Γ₈⊗t₂ Jahn–Teller model: fifth level of a sector

An electronic quartet is coupled to three degenerate vibrations aᵢ through Hermitian 4×4 matrices with ΓᵢΓₖ + ΓₖΓᵢ = 2δᵢₖ. Their number of quanta, N = Σaᵢ†aᵢ, has no cut-off, and in units of one quantum
H = N + 0.4ΣᵢΓᵢ(aᵢ + aᵢ†).
Enclose the fifth-lowest eigenvalue E among the states that H connects to a state with no quanta.

Bounds are rounded outwards (lower ones down, upper ones up). Gaps come from the printed numbers.

With A = ΣΓᵢaᵢ, anticommutation gives AA† + A†A = 2N + 3. So repeated A† generates a chain from N = 0, along which A†A takes the values 0, 3, 2, 5, 4, …. In this chain d(n) = ⟨n|H|n⟩ and β(n) = ⟨n−1|H|n⟩², counting sites from 0.
d(2j) = 2j, β(2j) = 0.16(2j).
d(2j+1) = 2j + 1, β(2j+1) = 0.16(2j+3).
Thus d = 0, 1, 2, 3, 4, 5, 6, 7, … and β = 0, 0.48, 0.32, 0.8, 0.64, 1.12, 0.96, 1.44, ….

For any weight q > 0, a link can lower the energy by at most qψ(n)² + (β/q)ψ(n−1)², by a completed square. So H ≥ diag R, with R(n) = d(n) − q(n) − β(n+1)/q(n+1) and q(0) = 0. For the tail, q(2j) = 0.25(2j) and q(2j+1) = 0.25(2j+3) give
R(2j) = 2j − 0.25(2j) − 0.64 = 1.5j − 0.64,
R(2j+1) = 2j + 1 − 0.25(2j+3) − 0.64 = 1.5j − 0.39.
Beyond site 9, R(n) ≥ R(10) = 6.86 ≥ x = 3.833, so there the pivots of H − x, eliminated inwards by p(n) = d(n) − x − β(n+1)/p(n+1), are at least q(n). From q(10) = 2.5, rounding down:
p(9): 5.167 − 1.6/2.5 → 4.527
p(8): 4.167 − 1.76/4.527 → 3.778
p(7): 3.167 − 1.28/3.778 → 2.828
p(6): 2.167 − 1.44/2.828 → 1.657
p(5): 1.167 − 0.96/1.657 → 0.587
p(4): 0.167 − 1.12/0.587 → −1.742
p(3): −0.833 + 0.64/1.742 → −0.466
p(2): −1.833 + 0.8/0.466 → −0.117
p(1): −2.833 + 0.32/0.117 → −0.098
p(0): −3.833 + 0.48/0.098 → 1.064
With four negative pivots, Sylvester's law of inertia allows at most four levels below x, so E ≥ 3.833.

Cutting the chain after site 9 can only raise each level (Ritz). At x = 3.835, rounding up:
p(9): 5.165 → 5.165
p(8): 4.165 − 1.76/5.165 → 3.825
p(7): 3.165 − 1.28/3.825 → 2.831
p(6): 2.165 − 1.44/2.831 → 1.657
p(5): 1.165 − 0.96/1.657 → 0.586
p(4): 0.165 − 1.12/0.586 → −1.746
p(3): −0.835 + 0.64/1.746 → −0.468
p(2): −1.835 + 0.8/0.468 → −0.125
p(1): −2.835 + 0.32/0.125 → −0.275
p(0): −3.835 + 0.48/0.275 → −2.089
Five are negative, so E < 3.835.

Likewise, with more digits and enough sites to converge, for levels 1 to 6:
level | uncoupled | lower | upper
1 | 0 | −0.3877 | −0.3876
2 | 1 | 0.9616 | 0.9617
3 | 2 | 1.7613 | 1.7614
4 | 3 | 2.8740 | 2.8741
5 | 4 | 3.8337 | 3.8338
6 | 5 | 4.8255 | 4.8256
Levels 2 and 3 stay at least 0.799 apart.

Levels 4 to 6 have the mean spacing D ≈ 0.976. Each row is a separate certificate, whose pivots keep more digits than the worked ones.
last site kept | lower (pivots) | upper (chain cut there) | gap/D | time
4 | 2.61 (tail) | 4.54 | 2.0 | 3 ms
5 | 3.81 | 4.00 | 0.19 | 3 ms
7 | 3.827 | 3.839 | 0.012 | 4 ms
8 | 3.83328 | 3.83427 | 0.0010 | 4 ms
10 | 3.8337588 | 3.8337623 | 3.6e-6 | 4 ms
12 | 3.8337607331 | 3.8337607378 | 4.8e-9 | 3 ms
(tail): set by the least R further out.

The uncertified eigenvector's largest weights are 41% on site 3, 28% on site 5 and 11% on site 2, with ⟨N⟩ ≈ 3.89.